Quantum energy of scalar vibrations on a three-dimensional net with coordination 6 and 8 at T = 1/4

The infinite net has sites A, B and C in each cell (r₁,r₂,r₃). The bonds are A–B(1,0,0), A–B(1,−1,−1), A–C, A–C(0,−1,0), A–C(0,0,−1), A–C(0,−1,−1), B–C, B–C(0,−1,0), B–C(0,0,−1), B–C(0,−1,−1) and their translates, where a bare letter means cell 0. Each site has one displacement u, with mass 1. Bonds have energy ½κ(u − u′)², with κ = 1 on every bond. With ħ and Boltzmann's constant 1, bound W, the excess of the quantum over the classical mean energy per mode.

Bounds are rounded outwards (lower ones down, upper ones up), and the gaps between them come from the printed numbers.

W is the mean of g = T(y coth y − 1), y = 2√x, over the eigenvalues x = ω² of D, the matrix of force constants. As a sum of 2Tx/(x + ν²) over Matsubara frequencies ν, g(x) has derivatives of alternating sign. The absolute entries of D map the site weights (2, 2, 3) to (28, 28, 40), at most 14 times as much, so x ≤ 14.

Summing the squares in a row of Dᵏ gives the diagonal of D²ᵏ.
At A and B, D²: 6² + 6×1² = 42; D⁴: 42² + 4×14² + 2×12² + 4² + 11×2² + 12×1² = 2908; D⁶: 332² + 2×169² + 2×168² + 2×121² + 80² + 9×40² + 2×38² + 12×20² + 2×8² + 4×7² + 4×6² + 4×5² + 8×4² + 4×3² + 14×2² + 12×1² = 282364.
At C, D²: 8² + 8×1² = 72; D⁴: 72² + 8×14² + 4×4² + 6×2² + 12×1² = 6852; D⁶: 688² + 4×169² + 4×168² + 4×88² + 4×44² + 2×40² + 12×20² + 8×7² + 8×6² + 4×5² + 4×4² + 4×3² + 12×2² + 12×1² = 748144.

For k = 0, 1, …, the moments mₖ = ⟨xᵏ⟩ begin 1, 20/3, 52, 1352/3, 12668/3, 42000, 437624, 14189552/3. The means of (14 − x)xᵏ begin 22/3, 124/3, 832/3, 6260/3, 51352/3, 150376.

A Gauss, Radau or Lobatto rule replaces the spectrum by a few weighted nodes with the same moments up to order K, fixing none, one or both ends of x's range as nodes. The others are the roots of a polynomial that is orthogonal under the weight which vanishes at those ends. The rule integrates a Hermite interpolant of g, whose remainder has one sign, so rules with a node at 0 give lower bounds and the others upper bounds.
K = 1: Lobatto gives (11/21) g(0) + (10/21) g(14), so W ≥ 0.771.
   Gauss gives g(20/3), so W ≤ 1.042.
K = 2: Radau gives (17/117) g(0) + (100/117) g(39/5), so W ≥ 0.979.
   Radau gives (121/138) g(62/11) + (17/138) g(14) ≈ 0.822 + 0.200, so W ≤ 1.022.
K = 3: Lobatto gives (61/728) g(0) + 0.8450 g(208/31) + (169/2373) g(14) ≈ 0 + 0.883 + 0.115, so W ≥ 0.998.
   Gauss, from the roots of 17x² − 234x + 676, gives 0.5391 g(4.125) + 0.4609 g(9.640) ≈ 0.4130 + 0.6003, so W ≤ 1.014.
K = 4: Radau, from the roots of 169x² − 2653x + 9269, gives 0.03995 g(0) + 0.64708 g(5.2486) + 0.31297 g(10.450) ≈ 0 + 0.5796 + 0.4276, so W ≥ 1.0072.
   Radau, from the roots of 366x² − 4319x + 10502, gives 0.383778 g(3.42656) + 0.5822 g(8.374) + 0.03402 g(14) ≈ 0.25969 + 0.69685 + 0.05514, so W ≤ 1.0117.
K = 5: Lobatto, from the roots of 5251x² − 72458x + 221079, gives 0.02668 g(0) + 0.5193 g(4.554) + 0.43207 g(9.2447) + 0.02195 g(14) ≈ 0 + 0.4245 + 0.5488 + 0.0356, so W ≥ 1.0089.
   Gauss, from the roots of 1111x³ − 22910x² + 136217x − 217484, gives 0.2165 g(2.567) + 0.6022 g(6.742) + 0.18130 g(11.312) ≈ 0.1199 + 0.6313 + 0.2596, so W ≤ 1.0108.
K = 6: Radau, from the roots of 54371x³ − 1254265x² + 8755372x − 17942179, gives 0.01625 g(0) + 0.3440381 g(3.679154) + 0.513090 g(7.62236) + 0.12662 g(11.767) ≈ 0 + 0.244250 + 0.580036 + 0.185518, so W ≥ 1.00980.
   Radau, from the roots of 123889x³ − 2266520x² + 11788778x − 15982226, gives 0.149382 g(2.11902) + 0.561223 g(5.95845) + 0.2763686 g(10.21729) + 0.013026 g(14) ≈ 0.072027 + 0.544744 + 0.372609 + 0.021113, so W ≤ 1.01050.

Gaps are relative to the last row's midpoint, W ≈ 1.01, and some odd K are skipped.
K | W ≥ | W ≤ | gap/W
6 | 1.00980 | 1.01050 | 0.069%
7 | 1.01001 | 1.01032 | 0.031%
8 | 1.01014 | 1.01027 | 0.013%
10 | 1.010206 | 1.010229 | 0.0023%
12 | 1.0102169 | 1.0102210 | 0.00041%
14 | 1.01021873 | 1.01021949 | 7.5×10⁻⁵%
These rules and 16 exact moments took 0.1 s. The Wigner–Kirkwood series begins 20/9 − 208/45 + 43264/2835 − 810752/14175 ≈ −44.34, with growing terms. At K = 8, knowing only x ≤ 28 gives W ≤ 1.01030, and having no ceiling W ≤ 1.01032, which multiply the gap by 1.2 and 1.4.

The derivatives of √x and ln x alternate too, so the K = 14 rules put the zero-point energy per mode at 1.25882 ≤ ⟨ω⟩/2 ≤ 1.25911. For the classical free energy T⟨ln(ω/T)⟩ they give only the upper bound 0.5697, since the lower rule has a node at ω = 0.